Extended Bose–Hubbard model on the Kekulé honeycomb lattice at fixed chemical potential: moment bootstrap

Each site of the infinite Kekulé honeycomb lattice (disjoint hexagons, joined by link bonds) holds any number of bosons, n = b†b. A site has 2 hexagon bonds and 1 link bond.
H = −Σ_hexagon (b_i†b_j + h.c.) − 0.1 Σ_link (b_i†b_j + h.c.) + (2/3) Σ_hexagon n_i n_j + (1/15) Σ_link n_i n_j + (3/2) Σ n_i(n_i − 1) − 3 Σ n_i.
Bound e, the lowest energy per site over all particle numbers.

Bounds and proved ranges are rounded outwards (lower ends down, upper ends up). Gaps come from the rounded bounds.

For a first lower bound, dropping (b_i − b_j)†(b_i − b_j) ≥ 0 and n_i n_j ≥ 0 from every bond leaves (3/2)n(n − 1) − 5.1n on each site. For n = 0, 1, 2, … this convex function starts 0, −5.1, −7.2, −6.3, −2.4, so e ≥ −7.2.

Trial states give the upper bounds −3.629 from a mean-field product with ⟨n⟩ = 1.35 and |⟨b⟩| = 1.08; −3.772 from a product of clusters of 4 sites.

The bootstrap works with the moments of a large periodic lattice's ground state, which stays a ground state when averaged over the space group, complex conjugation and the global phase. Let 1 be a neighbour of site 0 across a hexagon bond and 2 be a neighbour across a link bond, and average over the choices. Then
e = −3⟨n⟩ + (3/2)⟨b†²b²⟩ − 2⟨b₀†b₁⟩ − 0.1⟨b₀†b₂⟩ + (2/3)⟨n₀n₁⟩ + (1/30)⟨n₀n₂⟩.
Minimizing this under constraints that the ground state obeys gives a lower bound. For any operators O, the matrix ⟨O†O′⟩ is positive (positivity), and ⟨[H, O]⟩ = 0 (stationarity). As no O can lower the energy, the matrix G(O, O′) = ½⟨O†[H, O′] + O′†[H, O]⟩ is positive too (stability). For example,
G(b, b) = 3⟨n⟩ − 3⟨b†²b²⟩ + 2⟨b₀†b₁⟩ + 0.1⟨b₀†b₂⟩ − (4/3)⟨n₀n₁⟩ − (1/15)⟨n₀n₂⟩
G(b†, b†) = −3 + 4.4⟨n⟩ + 3⟨b†²b²⟩ − 2⟨b₀†b₁⟩ − 0.1⟨b₀†b₂⟩ + (4/3)⟨n₀n₁⟩ + (1/15)⟨n₀n₂⟩
G(n, n) = 2⟨b₀†b₁⟩ + 0.1⟨b₀†b₂⟩
G(b², b²) = 3⟨b†²b²⟩ − 6⟨b†³b³⟩ + 4⟨b₀†²b₀b₁⟩ + 0.2⟨b₀†²b₀b₂⟩ − (8/3)⟨b₀†²b₁†b₀²b₁⟩ − (2/15)⟨b₀†²b₂†b₀²b₂⟩
G(b†b², b†b²) = −6⟨b†³b³⟩ − 3⟨b†⁴b⁴⟩ + 4⟨b₀†²b₀b₁⟩ + 0.2⟨b₀†²b₀b₂⟩ − (4/3)⟨b₀†²b₁†b₀²b₁⟩ − (1/15)⟨b₀†²b₂†b₀²b₂⟩ + 2⟨b₀†³b₀²b₁⟩ + 0.1⟨b₀†³b₀²b₂⟩ − (4/3)⟨b₀†³b₁†b₀³b₁⟩ − (1/15)⟨b₀†³b₂†b₀³b₂⟩
G(b†², b†²) = −6 + 29.6⟨n⟩ + 33⟨b†²b²⟩ + 6⟨b†³b³⟩ − 8⟨b₀†b₁⟩ − 0.4⟨b₀†b₂⟩ + (32/3)⟨n₀n₁⟩ + (8/15)⟨n₀n₂⟩ − 4⟨b₀†²b₀b₁⟩ − 0.2⟨b₀†²b₀b₂⟩ + (8/3)⟨b₀†²b₁†b₀²b₁⟩ + (2/15)⟨b₀†²b₂†b₀²b₂⟩
G(b, b†b²) = −3⟨b†³b³⟩ + 2⟨b₀†²b₀b₁⟩ + 0.1⟨b₀†²b₀b₂⟩ − (4/3)⟨b₀†²b₁†b₀²b₁⟩ − (1/15)⟨b₀†²b₂†b₀²b₂⟩

The first rung is positivity for the operators 1, b₀², b₀³, and b, b† and n on site 0 and its 3 neighbours. Later rungs add stationarity and stability, which grow with the moments in use, and these groups of operators with their adjoints (not counting any that the first rung has):
hops (6 operators): b_i†b_j, n_j on bonds at site 0
far (30 operators): b within three steps
two-step (18 operators): b_i†b_k for two-step paths that contain site 0
cubics (32 operators): b_i, n_i b_i, n_i b_j, b_i†b_j² on the hops' bonds
pairs (13 operators): b_i², b_i b_j there
quartics (19 operators): b_i†²b_i², b_i†²b_i b_j, n_i n_j there
integers: ⟨O†(n₀ − m)(n₀ − m − 1)O′⟩ is positive, for m = 0…3 and O of degree 2 or less
Each dual certificate is checked in interval arithmetic. Its residual is controlled by a priori bounds ⟨b†ᵏbᵏ⟩ ≤ 2.7, 4.6, 6.4, 7.0, … for k = 1, 2, …, which follow from G(bᵏ, bᵏ) ≥ 0.

Each row keeps the earlier constraints. Where there was a choice, the first column shows the gap that each candidate would leave, and the best was taken. Gaps to −3.772 are relative to the size of the best trial state's hopping energy, which is 2.53.
gap if added | added | moments | largest matrix | e ≥ | gap | seconds (other candidates excluded)
– | first rung | 11 | 5 | −4.951 | 47% | 0.02
– | stationarity and stability | 31 | 5 | −4.951 | 47% | 0.02
hops 15%, far 47%, two-step 27%, cubics 25%, pairs 47%, quartics 40%, integers 39% | hops | 102 | 11 | −4.155 | 15% | 0.04
far 15%, two-step 12%, cubics 12%, pairs 13%, quartics 12%, integers 15% | two-step | 137 | 29 | −4.065 | 12% | 0.09
far 11%, cubics 10%, pairs 9.7%, quartics 9.0%, integers 12% | quartics | 293 | 48 | −4.000 | 9.0% | 0.2
far 8.7%, cubics 8.4%, pairs 8.8%, integers 9.0% | cubics | 628 | 48 | −3.985 | 8.4% | 0.7
far 7.0%, pairs 8.4%, integers 8.4% | far | 1342 | 48 | −3.948 | 7.0% | 3
pairs 7.0%, integers 7.0% | pairs | 1342 | 48 | −3.948 | 7.0% | 3
– | integers | 1348 | 48 | −3.948 | 7.0% | 3
The last rung has 126 stationarity equations. Its gap is 9.6% without stability, 8.6% without hops, 8.5% without cubics, 8.3% without far, 8.1% without two-step, 7.9% without quartics, 7.1% without stationarity and still 7.0% without integers or without pairs.

Some optimal moments of the first and last rungs follow. They are uncertified, and quantities at an optimum use their unrounded values. Extremizing a moment on the last rung, with the energy held below the best trial state's, proves a range for it. A dash marks a first-rung moment that isn't in e.
moment | first rung | last rung | proved range
⟨n⟩ | 1.50 | 1.39 | 1.21 to 1.52
⟨b†²b²⟩ | 0.75 | 1.08 | 0.72 to 1.38
⟨b₀†b₁⟩ | 1.50 | 1.26 | 1.01 to 1.37
⟨b₀†b₂⟩ | 1.50 | 0.97 | −0.64 to 1.27
⟨n₀n₁⟩ | 2.25 | 1.70 | 1.24 to 2.06
⟨b†³b³⟩ | – | 0.42 | 0.15 to 0.61
At the last optimum, G(b, b†b²)² ≤ G(b, b) G(b†b², b†b²) reads 0.161² ≤ 1.13 × 1.79. The density is strictly between 1 and 2, which excludes a Mott insulator of integer filling. In all, −3.948 ≤ e ≤ −3.772. Fitted to the last rung's moments, the operator A ≈ b₀ + 0.48n₀b₀ − 0.86 Σ_hexagon b_j − 0.026 Σ_link b_j + 0.12n₀ Σ_hexagon b_j − 0.062n₀ Σ_link b_j + 0.029 Σ_hexagon n_j b_j − 0.014 Σ_link n_j b_j has ⟨A†A⟩ = 0.010 before rounding, against 1.4 for its first term alone, so its square is a nearly tight constraint.

With stationarity, stability, hops, two-step and quartics added, at other chemical potentials:
coefficient of Σ n | e ≥ | trial state's e | ⟨n⟩
−3/2 | −2.18 | −1.98 | 0.75 to 1.21
−9/4 | −3.03 | −2.81 | 0.93 to 1.39
−15/4 | −5.11 | −4.86 | 1.29 to 1.74
−9/2 | −6.36 | −6.08 | 1.46 to 1.92